Frustrating spins 1/2 on a polyhedron of 4 triangles and 4 pentagons

All 10 sites have spin s = 1/2. H = Σ J Sᵢ·Sⱼ over 16 bonds:
J = 1 on 1–2, 1–5, 1–6, 2–8, 3–4, 3–10, 4–5, 4–6, 7–8, 7–10, 8–9, 9–10
J = x on 2–3, 5–6, 6–7, 7–9
As x rises from 0, bound the first point x* at which the ground state's total spin changes.

Bounds are rounded outwards (lower ones down, upper ones up), and the intercepts and slopes of the states' lines are rounded up. Percentages come from the printed bounds.

Write H = A + xB. For x ≤ 0, Lieb–Mattis applies to the sublattices {1,4,8,10} and {2,3,5,6,7,9}, of spins 4×1/2 = 2 and 6×1/2 = 3, so S = 1. Let E be the lowest energy with S = 1, and F that of the other 5 sectors. Certified diagonalization (<0.1 s) gives, at x = 0:
S | multiplets | energy ≥ | slope ⟨B⟩ ≤
0 | 42 | −4.246 | −0.168
1 | 90 | −4.807 | 0.817
2 | 75 | −3.564 | 0.853
3 | 35 | −1.809 | 0.909
4 | 9 | 0.499 | 1.001
The one sector left out has energy ≥ 2.999.

Split B into solvable pieces, with S(…) summing spins:
  0.5 S₆·S(5,7) ≥ −0.5×(1/2)×(1 + 1) = −0.5; likewise S₇·S(6,9)
  S₂·S₃ ≥ −(1/2)×(1/2 + 1) = −0.75
  0.5 S₅·S₆ ≥ −0.5×(1/2)×(1/2 + 1) = −0.375; likewise S₇·S₉
Pairs in several pieces get their full J: 2×0.5 = 1 on 5–6, 6–7 (and pairs equivalent by symmetry). So B ≥ −2×0.5 − 0.75 − 2×0.375 = −2.5. By Weyl, F ≥ −4.246 − 2.5x while E's state at x = 0 gives E ≤ −4.806 + 0.817x, so x* ≥ 0.56/3.317 ≥ 0.168.

E and F are concave, so they lie above their chords and below their states' lines ⟨A⟩ + x⟨B⟩. The spin holds while one of E's lines is under F's chords, and has changed once one of F's lines is under E's chords. A coarse scan first finds the spin changed at x = 1, so start there.
x = 1: E ≥ −4.1 with line −4.546 + 0.448x, and F ≥ −4.62 (S = 0) with line −3.662 − 0.957x.
  −4.806 + 0.817x minus F's chord is −0.56 at 0 and 0.631 at 1, so x* ≥ 1×0.56/1.191 ≥ 0.47.
  S = 0's line from x = 0, −4.245 − 0.168x, minus E's chord is 0.562 at 0 and −0.313 at 1, so x* ≤ 1×0.562/0.875 ≤ 0.65.
x = 0.6: E ≥ −4.345 with line −4.768 + 0.707x, and F ≥ −4.394 (S = 0) with line −4.188 − 0.34x.
  −4.768 + 0.707x minus F's chord is −0.522 at 0 and 0.0502 at 0.6, so x* ≥ 0.6×0.522/0.5722 ≥ 0.547.
  −4.188 − 0.34x minus E's chord is 0.619 at 0 and −0.047 at 0.6, so x* ≤ 0.6×0.619/0.666 ≤ 0.558.
x = 0.55: E ≥ −4.38 with line −4.7762 + 0.7207x, and F ≥ −4.3767 (S = 0) with line −4.1995 − 0.322x.
  [0, 0.55] is safe: at worst, at 0.55, −4.379 < −4.377.
  −4.7762 + 0.7207x minus F's chord is −0.003115 at 0.55 and 0.05022 at 0.6, so x* ≥ 0.55 + 0.05×0.003115/0.053335 ≥ 0.5529.
  −4.1995 − 0.322x minus E's chord is 0.0034 at 0.55 and −0.0477 at 0.6, so x* ≤ 0.55 + 0.05×0.0034/0.0511 ≤ 0.5534.

So 0.5529 ≤ x* ≤ 0.5534. The width is 0.090% of the lower end, and Weyl's bound reached 30% of that end. To first order in x, S = 0 would cross at (−4.246 + 4.807)/(0.817 + 0.168) ≈ 0.570. Classical spins start to cant near 0.423. Further diagonalization finds a ground state with S = 0 at x = 0.555, 1, 1.5, 2, 3, 5 and 10.